Heat-bath dynamics of the Blume–Emery–Griffiths chain

Each site of an infinite chain has a spin +, 0 or −. A configuration's weight has a factor 4 for each bond ++ or −−, 1/2 for each bond +− or −+, 4 for each spin 0 and 2 for each spin +. At rate 1 each site is redrawn given all the others. Bound the generator's gap Δ in equilibrium.

All bounds are rounded outwards (lower ones down, upper ones up). The percentage width comes from the printed bounds, as does the percentage after “at least”, which is rounded down.

Minus the generator is H = Σhᵢ, with projectors hᵢ = 1 − (conditional average over site i). In each context, with a dot for that site, the odds of +:0:− are
128:16:1 in +·+
16:8:1 in +·0 0·+
2:2:1 in +·− −·+
2:4:1 in 0·0
1:4:4 in 0·− −·0
1:8:32 in −·−

Path coupling gives Δ ≥ κ if a one-site difference between two copies always heals faster, by κ, than it spreads. The difference heals at rate 1, and spreads at the total variation by which it shifts a neighbour's law. When the site beyond is +, 0, −, that is:
difference | either side | worst total
+/0 | 176/725, 62/175, 13/45 | 124/175
+/− | 14/29, 119/225, 119/205 | 238/205
0/− | 6/25, 19/63, 124/369 | 248/369
So κ = 1 − 238/205 = −33/205, which fails.

H² is H plus anticommutators, and only nearby ones can be negative. They obey {hᵢ,hⱼ} ≥ −c(hᵢ + hⱼ), with c the largest canonical correlation below 1 between the two sites, given the rest. The leading cases, one for each nonzero value:
context | joint weights | c²
+··+ | [[256,32,2], [32,16,2], [2,2,1]] | 0.0898
+··0 | [[128,64,8], [16,32,8], [1,4,4]] | 0.146
+··− | [[128,128,64], [16,64,64], [1,8,32]] | 0.172
0··0 | [[16,8,1], [8,16,4], [1,4,4]] | 0.216
0··− | [[16,16,8], [8,32,32], [1,8,32]] | 0.225
−··− | [[2,2,1], [2,8,8], [1,8,32]] | 0.212
So c ≤ 0.475: H² ≥ (1 − 2c)H gives Δ ≥ 0.05.

The transfer matrix on +, 0, − is [[16,8,1], [4,8,2], [2,8,8]]/2. From 2x³ − 32x² + 135x − 140 = 0 its top eigenvalue is 9.891, with left vector (1, 0.8325, 0.2262) and right (1, 0.4163, 0.4524). Unrounded, these give P(++) = 0.558, P(+0) = 0.116, P(+−) = 0.016, P(0+) = 0.116, P(00) = 0.097, P(0−) = 0.026, P(−+) = 0.016, P(−0) = 0.026, P(−−) = 0.029.

Upper bounds. A test function Σₓe^(ikx)uₓ gives Δ ≤ f/S, its Dirichlet form over its variance, per site. Below, [w] is 1 where the string w occurs and 0 elsewhere. For u = spin at k = 0, f sums probability × rate × |change|² over one direction of each move that contributes: +(0→+)+ 0.0564 × 128/145 × 1; +(0→+)0 0.0470 × 16/25 × 1; +(0→+)− 0.0128 × 2/5 × 1; +(−→+)+ 0.00353 × 128/145 × 4; +(−→+)0 0.00587 × 16/25 × 4; +(−→+)− 0.00638 × 2/5 × 4; +(−→0)+ 0.00353 × 16/145 × 1; +(−→0)0 0.00587 × 8/25 × 1; +(−→0)− 0.00638 × 2/5 × 1; 0(0→+)+ 0.0470 × 16/25 × 1; 0(0→+)0 0.0391 × 2/7 × 1; 0(0→+)− 0.0106 × 1/9 × 1; 0(−→+)+ 0.00587 × 16/25 × 4; 0(−→+)0 0.00978 × 2/7 × 4; 0(−→+)− 0.0106 × 1/9 × 4; 0(−→0)+ 0.00587 × 8/25 × 1; 0(−→0)0 0.00978 × 4/7 × 1; 0(−→0)− 0.0106 × 4/9 × 1; −(0→+)+ 0.0128 × 2/5 × 1; −(0→+)0 0.0106 × 1/9 × 1; −(0→+)− 0.00289 × 1/41 × 1; −(−→+)+ 0.00638 × 2/5 × 4; −(−→+)0 0.0106 × 1/9 × 4; −(−→+)− 0.0115 × 1/41 × 4; −(−→0)+ 0.00638 × 2/5 × 1; −(−→0)0 0.0106 × 4/9 × 1; −(−→0)− 0.0115 × 8/41 × 1. S is the Fourier sum of the covariances at all distances, and both come from unrounded values. The best few distinct bounds from each length of string, with k the best multiple of π/2 or π/3 for each u:
u | mean | covariance at distance 0, 1, … | k | S | f | Δ ≤
spin | 0.620 | 0.377, 0.171, 0.0786 | 0 | 1.01 | 0.245 | 0.243
[+] | 0.690 | 0.214, 0.0819, 0.0351 | 0 | 0.506 | 0.155 | 0.307
[−] | 0.0706 | 0.0656, 0.0236, 0.00981 | 0 | 0.1484 | 0.04772 | 0.322
[+] − [0] | 0.451 | 0.726, 0.219, 0.0829 | 0 | 1.46 | 0.583 | 0.400
[++] | 0.558 | 0.247, 0.140, 0.0535 | 0 | 0.7174 | 0.2947 | 0.411
[−−] | 0.0286 | 0.0277, 0.0107, 0.00385 | 0 | 0.0628 | 0.0322 | 0.513
[+++] | 0.451 | 0.248, 0.161, 0.0915 | 0 | 0.8782 | 0.4462 | 0.509
[−−−] | 0.0115 | 0.0114, 0.00454, 0.00176 | 0 | 0.0262 | 0.0184 | 0.703
Optimizing u on 2, 3, 4, 5 sites (6, 18, 54, 162 parameters, 0.2 s) gives Δ ≤ 0.235, 0.231, 0.230, 0.230 at k = 0.

Lower bounds. Let εₘ be the least nonzero level of m consecutive terms with the worst fixed boundary. Terms more than 1 apart commute, so their products are ≥ 0, and ‖h‖ ≤ 1. Squaring the block and adding its translates, as Knabe did, then gives Δ ≥ (mεₘ − 1)/(m − 1). Gosset and Mozgunov's weights j(m + 1 − j) on the terms give (35/32)(ε₅ − 1/7) at m = 5. A semidefinite program also finds a γ for which H² − γH splits into positive m-term pieces and positive distant products, so Δ ≥ γ.
m | largest matrix | εₘ ≥ | that boundary | Knabe | Gosset–Mozgunov | unknowns in the program | γ | seconds
2 | 9 | 0.5252 | 0…− | 0.0504 | 0.0504 | 27 | 0.124 | 0.05
3 | 27 | 0.3529 | −…− | 0.0293 | 0.0734 | 324 | 0.173 | 0.2
4 | 81 | 0.2748 | −…− | 0.0330 | 0.0890 | 3159 | 0.203 | 9
5 | 243 | 0.2410 | −…− | 0.0512 | 0.107 | – | not run | 0.3

So 0.203 ≤ Δ ≤ 0.230, a width of 12% of the upper bound. The level ε₅ exceeds Δ by at least 4.7%.